Stark shift of cyclobutanecarbonitrile at 30 kV/cm

Treat cyclobutanecarbonitrile (SMILES N#CC1CCC1), in one puckered conformation, as a rigid rotor with principal axes a, b and c, ignoring nuclear spin and any torsion or inversion (whose tunnelling can average away a component of a real dipole). Its calculated dipole (B3LYP/def2-SVPD) is 4.27 D along the a axis and 0.93 D along the c axis. With no angular momentum about the field, a state is a function of the field's direction n = (x, y, z) in the frame (a, b, c). In GHz, with its rounded rotational constants, a coupling of 0.5034 per D·kV/cm and L = −i n×∇ on the unit sphere,

H = 9.68 L_x² + 2.37 L_y² + 2.09 L_z² − 64.5x − 14z.

Bound its lowest eigenvalue E, and how well 30 kV/cm orients the dipole. All claims are about this model, not about experiment.

Bounds, including derived ones and any figure marked "at least", are rounded outwards (lower ones down, upper ones up), and the field term's minimum is rounded down. Gaps and percentages come from the printed bounds.

The field term alone gives E ≥ −66.0019. To use the kinetic energy, take Barta's bound E ≥ min Hψ/ψ with ψ = exp(k·n). The linear part of this local energy is (4.46k_x − 64.5)x + (12.05k_z − 14)z, when k_y = 0, and the rest is −9.68(n×k)_x² − 2.37(n×k)_y² − 2.09(n×k)_z². Cancelling the linear part, with k ≈ (14.5, 0, 1.16), proves E ≥ −499, worse than before. The better choice k = (3.43, 0, 0.53) has

Hψ/ψ ≈ −49.2022x − 7.6135z − 0.6657x² + 8.6168xz − 27.3078y² − 27.8828z².

Add 28.56(x² + y² + z² − 1), which is zero, and complete the squares:

27.89(x + 0.1545z − 0.8819)² + 1.252y² + 0.01173(z − 0.5947)² − 50.2609.

Done in exact fractions, this gives E ≥ −50.261.

From above, k = (3.73, 0, 0.56) has |⟨n⟩| = coth 2|k| − 1/(2|k|) = 0.8674380, with |k| = 3.771803, and energy (0.8674380/3.771803)(2.23·3.73² + 6.025·0.56² − 64.5·3.73 − 14·0.56). Hence E ≤ −49.562.

For a convergent ladder, keep the spherical harmonics up to J, and within the rest replace the field term by its minimum, about −66.0019. That lowers H and leaves only shell J + 1 coupled; higher shells lie above 2.09(J + 2)(J + 3) − 66.0019. At J = 0 the coupled levels solve E = −64.5²/[3(−61.54 − E)] − 14²/[3(−53.95 − E)], the rest of shell 1 lies at −54.23, and the bound is the least of all these.

J | lower | Ritz (upper) | gap/|E| | time
0 | −80 | 0 | 161% | 5 ms
1 | −73 | −35 | 77% | 6 ms
2 | −62 | −46 | 32% | 5 ms
3 | −51.8 | −48.9 | 5.8% | 6 ms
4 | −49.71 | −49.50 | 0.42% | 7 ms
5 | −49.590 | −49.578 | 0.024% | 10 ms
6 | −49.58491 | −49.58447 | 0.00089% | 10 ms
7 | −49.584754 | −49.584741 | 2.6×10⁻⁵% | 20 ms
8 | −49.584751 | −49.584749 | 4.0×10⁻⁶% | 20 ms

So the exponentials miss E by 1.4% from below and 0.046% from above, and the ladder passes them at J = 4 and J = 5. Second-order perturbation theory, −(64.5²/4.46 + 14²/12.05)/3 = −316, is too low by at least 260. Harmonic libration about the field, with quanta 17.69 and 17.92, gives half their sum less 66.0019, or −48.2, too high by at least 1.3. Taken alone, the dipole along a gives [−48.678, −48.677] and the dipole along c gives [−4.3978, −4.3977]; their sum is too low by at least 3.4.

E is concave in the field, and its slope against the relative field is −√(64.5² + 14²)⟨cos⟩, for the angle between dipole and field. At 29.7 and 30.3 kV/cm it is at least −49.01373 and −50.15622, against at most −49.58474 midway. So (−49.01373 + 49.58474)/0.01 ≤ √(64.5² + 14²)⟨cos⟩ ≤ (−49.58474 + 50.15622)/0.01, and for cyclobutanecarbonitrile ⟨cos⟩ lies in [0.86514, 0.86586]. The last Ritz state has ⟨n⟩ = (0.858, 0, 0.129), uncertified, for a dipole along (0.977, 0, 0.212). The next eigenvalue of this H, 4.46 above E without a field, lies in [−25.78802, −25.78800] by the last row's matrices, which is 23.7967 to 23.7968 above it.

Gaps and ratios use the printed bounds unless stated. Intermediate decimals and uncertified values are each rounded from full precision. The comparisons with E use the table's best bounds, which are tighter than the worked exponentials'.